Thermal correlation of the spin-½ XY antiferromagnet in a field on the kagome lattice at T = 12

The infinite kagome lattice has sites A, B and C in each cell (x,y). The bonds are A–B, A–B(−1,0), A–C, A–C(0,−1), B–C, B–C(1,−1) and their translates, where a bare letter means cell 0. Each site has Pauli matrices X, Y, Z, and H is the sum of XᵢXⱼ + YᵢYⱼ over bonds and −Zᵢ over sites. Bound ⟨X₁X₂⟩, where spin 1 is on A and spin 2 is on B, in any equilibrium state at temperature T = 12 that has all of H's symmetries.

Bounds are rounded outwards (lower ones down, upper ones up), unless marked "about". Gaps come from the printed numbers.

In equilibrium no local operator a can lower the free energy, which gives the energy–entropy balance ⟨a†[H,a]⟩/T ≥ ⟨a†a⟩ ln(⟨a†a⟩/⟨aa†⟩). The right side is convex, and so at least its tangent (1 + t)⟨a†a⟩ − c⟨aa†⟩ whenever c ≥ eᵗ.

Number the nearby sites 3 = B(−1,0), 4 = C, 5 = C(0,−1), 6 = A(1,0), 7 = C(1,−1). Then [H, X₁] = −2iZ₁Y₂ − 2iZ₁Y₃ − 2iZ₁Y₄ − 2iZ₁Y₅ − 2iY₁ and [H, Z₁] = −2iY₁X₂ + 2iX₁Y₂ − 2iY₁X₃ + 2iX₁Y₃ − 2iY₁X₄ + 2iX₁Y₄ − 2iY₁X₅ + 2iX₁Y₅, and so on. Symmetry, with complex conjugation, reduces the averages needed below to m₁ = ⟨X₁X₂⟩, m₂ = ⟨Z₁Z₂⟩, m₃ = ⟨X₂X₃⟩ and m₄ = ⟨X₂X₅⟩. Each inequality is scaled to whole numbers.

For a lower bound:
a = X₁X₂ + Y₁Y₂ − Z₁Z₂ has ⟨a†a⟩ = 3 + 4m₁ − 2m₂, ⟨aa†⟩ = 3 + 4m₁ − 2m₂ and ⟨a†[H,a]⟩ = −64m₁ − 16m₃ − 16m₄, and with t = 0, c = 1 gives −4m₁ − m₃ − m₄ ≥ 0.
a = X₂ − X₁Z₂ − iY₁ + iZ₁Y₂ has ⟨a†a⟩ = 4 − 4m₂, ⟨aa†⟩ = 4 + 4m₂ and ⟨a†[H,a]⟩ = −48m₁, and with t = 1/8, c = 17/15 gives 1 − 120m₁ + 271m₂ ≥ 0.
a = Z₂ − iX₁Y₂ + iY₁X₂ − Z₁ has ⟨a†a⟩ = 4 − 8m₁ − 4m₂, ⟨aa†⟩ = 4 + 8m₁ − 4m₂ and ⟨a†[H,a]⟩ = 16 − 64m₁ − 16m₂ + 16m₃ + 16m₄, and with t = 1/2, c = 5/3 gives 3 + 30m₁ − 3m₂ + 2m₃ + 2m₄ ≥ 0.
Added with weights 168, 1, 84, these make 253 + 1728m₁ + 19m₂ ≥ 0. As no m exceeds 1 in size, m₁ ≥ −17/108, about −0.157.

For an upper bound:
a = Z₂ has ⟨a†a⟩ = 1, ⟨aa†⟩ = 1 and ⟨a†[H,a]⟩ = −16m₁, and with t = 0, c = 1 gives −m₁ ≥ 0.
So m₁ ≤ 0.

Imposing this for every a on k connected sites, at 12 equally spaced t up to ±0.55, with stationarity and positive density matrices on k + 1 sites, is a semidefinite program. Gaps are relative to the size of the last interval's midpoint, −0.0770.
k | shapes of k sites | unknown averages | m₁ ≥ | m₁ ≤ | gap | time
1 | 1 | 3 | −1.000 | 0.001 | 1300% | 0.09 s
2 | 1 | 15 | −0.140 | −0.052 | 114% | 0.2 s
3 | 3 | 81 | −0.094 | −0.060 | 44% | 3 s

At k = 3, the range is [−0.334, 0.624] without the balance inequalities, [−0.145, −0.060] with only the negative t, [−0.094, −0.053] with only the positive t, and [−0.096, −0.059] with four t up to ±0.45. Leaving out stationarity changes neither end by as much as 0.001. At other temperatures, with the t spaced to suit, it is [−0.022, −0.019] at T = 48, [−0.045, −0.035] at T = 24, [−0.183, −0.089] at T = 6 and [−0.277, −0.113] at T = 3.